Heat-bath dynamics of sequences of 4 letters with forbidden neighbours

Each site of an infinite chain holds one of a, b, c, d. There may be no string bd, cb, cc, db, dc or dd. All allowed configurations have equal weight. At rate 1 each site is redrawn given all the others. Bound the generator's gap Δ in equilibrium.

All bounds are rounded outwards (lower ones down, upper ones up). The percentage width comes from the printed bounds, as does the percentage after “at least”, which is rounded down.

Minus the generator is H = Σhᵢ, with projectors hᵢ = 1 − (conditional average over site i). In each context, with a dot for that site, the odds of a:b:c:d are
1:1:1:1 in a·a
1:1:0:0 in a·b a·c b·b b·c
1:0:1:0 in a·d b·d
1:1:1:0 in b·a
1:0:0:1 in c·a
Elsewhere its value is forced.
The moves connect all fillings of 2 or more sites, so only constants are invariant.

Path coupling gives Δ ≥ κ if a one-site difference between two copies always heals faster, by κ, than it spreads. The same update rule extends to forbidden configurations, so the copies may pass through those. The difference heals at rate 1, and spreads at the total variation by which it shifts a neighbour's law. When the site beyond is a, b, c, d, that is:
difference | left | right | worst total
a/b | 1/2, 1/3, 1/2, 0 | 1/4, 0, 0, 0 | 3/4
a/c | 1/2, 1/3, 1/2, 0 | 1/2, 1/2, 1/2, 1/2 | 1
a/d | 1/2, 1/3, 1/2, 0 | 3/4, 1/2, 1/2, 1/2 | 5/4
b/c | 0, 0, 0, 0 | 2/3, 1/2, 1/2, 1/2 | 2/3
b/d | 1/2, 1/2, 0, 0 | 2/3, 1/2, 1/2, 1/2 | 7/6
c/d | 1/2, 1/2, 0, 0 | 1/2, 0, 0, 0 | 1
So κ = 1 − 5/4 = −1/4, which fails.

H² is H plus anticommutators, and only nearby ones can be negative. They obey {hᵢ,hⱼ} ≥ −c(hᵢ + hⱼ), with c the largest canonical correlation below 1 between the two sites, given the rest. The leading cases, one for each nonzero value:
context | joint weights | c²
a··a | [[1,1,1,1], [1,1,1,0], [1,0,0,1], [1,0,0,0]] | (6x − 1)(16x − 5) = 0, x = 5/16
a··b | [[1,1,0,0], [1,1,0,0], [1,0,0,0], [1,0,0,0]] | 1/4
b··a | [[1,1,1,1], [1,1,1,0], [1,0,0,1], [0,0,0,0]] | 144x² − 46x + 1 = 0, x = (23 + √385)/144
b··b | [[1,1,0,0], [1,1,0,0], [1,0,0,0], [0,0,0,0]] | 1/6
c··a | [[1,1,1,1], [0,0,0,0], [0,0,0,0], [1,0,0,0]] | 3/8
So c ≤ 0.613: H² ≥ (1 − 2c)H has coefficient −0.226 and fails.

The transfer matrix on a, b, c, d is [[1,1,1,1], [1,1,1,0], [1,0,0,1], [1,0,0,0]]. From x²(x² − 2x − 2) = 0 its top eigenvalue is 1 + √3, with left vector (1, 0.5774, 0.5774, 0.5774) and right (1, 0.8660, 0.5000, 0.3660). Unrounded, these give P(aa) = 0.18301, P(ab) = 0.15849, P(ac) = 0.09151, P(ad) = 0.06699, P(ba) = 0.10566, P(bb) = 0.09151, P(bc) = 0.05283, P(ca) = 0.10566, P(cd) = 0.03868, P(da) = 0.10566.

Upper bounds. A test function Σₓe^(ikx)uₓ gives Δ ≤ f/S, its Dirichlet form over its variance, per site. Below, [w] is 1 where the string w occurs and 0 elsewhere. For u = [a] − [d] at k = π, f sums probability × rate × |change|² over one direction of each move that contributes: (b→a)b 0.0915 × 1/2 × 1; (b→a)c 0.0528 × 1/2 × 1; (c→a)d 0.0387 × 1/2 × 1; a(b→a)a 0.0670 × 1/4 × 1; a(c→a)a 0.0670 × 1/4 × 1; a(d→a) 0.0670 × 1/4 × 4; a(d→b) 0.0670 × 1/4 × 1; a(d→c) 0.0670 × 1/4 × 1; b(b→a)a 0.0387 × 1/3 × 1; b(c→a)a 0.0387 × 1/3 × 1; c(d→a) 0.0387 × 1/2 × 4. S is the Fourier sum of the covariances at all distances, and both come from unrounded values. The best few distinct bounds from each length of string, with k the best multiple of π/2 or π/3 for each u:
u | mean | covariance at distance 0, 1, … | k | S | f | Δ ≤
[a] | 0.500 | 0.250, −0.0670, 0.0179 | π | 0.433 | 0.187 | 0.432
[a] − [c] | 0.356 | 0.518, −0.141, 0.0165 | π | 0.844 | 0.380 | 0.451
[a] − [d] | 0.394 | 0.450, −0.145, 0.0389 | π | 0.847 | 0.329 | 0.389
[b] − [d] | 0.144 | 0.335, 0.0707, −0.00150 | 0 | 0.4738 | 0.2513 | 0.531
[ca] | 0.106 | 0.0945, −0.0112, 0.00299 | π | 0.1250 | 0.09536 | 0.763
[da] | 0.106 | 0.0945, −0.0112, 0.00299 | π | 0.125 | 0.0696 | 0.557
Optimizing u on 2, 3, 4, 5 sites (6, 18, 48, 132 parameters, 0.06 s) gives Δ ≤ 0.385, 0.37065, 0.37029, 0.37027 at k = π.

Lower bounds. Let εₘ be the least nonzero level of m consecutive terms with the worst fixed boundary. Terms more than 1 apart commute, so their products are ≥ 0, and ‖h‖ ≤ 1. Squaring the block and adding its translates, as Knabe did, then gives Δ ≥ (mεₘ − 1)/(m − 1). Gosset and Mozgunov's weights j(m + 1 − j) on the terms give (35/32)(ε₅ − 1/7) at m = 5. A semidefinite program also finds a γ for which H² − γH splits into positive m-term pieces and positive distant products, so Δ ≥ γ.
m | largest matrix | εₘ ≥ | that boundary | Knabe | Gosset–Mozgunov | unknowns in the program | γ | seconds
2 | 10 | 0.3876 | c…a | none | none | 16 | 0.165 | 0.05
3 | 28 | 0.3669 | c…b | 0.0503 | 0.0929 | 184 | 0.3642 | 0.09
4 | 76 | 0.3646 | c…a | 0.1528 | 0.195 | 1552 | 0.37007 | 2
5 | 208 | 0.3623 | c…b | 0.202 | 0.240 | – | not run | 0.08

So 0.37007 ≤ Δ ≤ 0.37027, a width of 0.054% of the upper bound. The level ε₅ ≤ 0.3624, with 27, 43, 20, 8, 2% of its energy on successive terms (averaged over its degenerate states), lies at least 2.0% below Δ: the ends put it inside the bulk gap.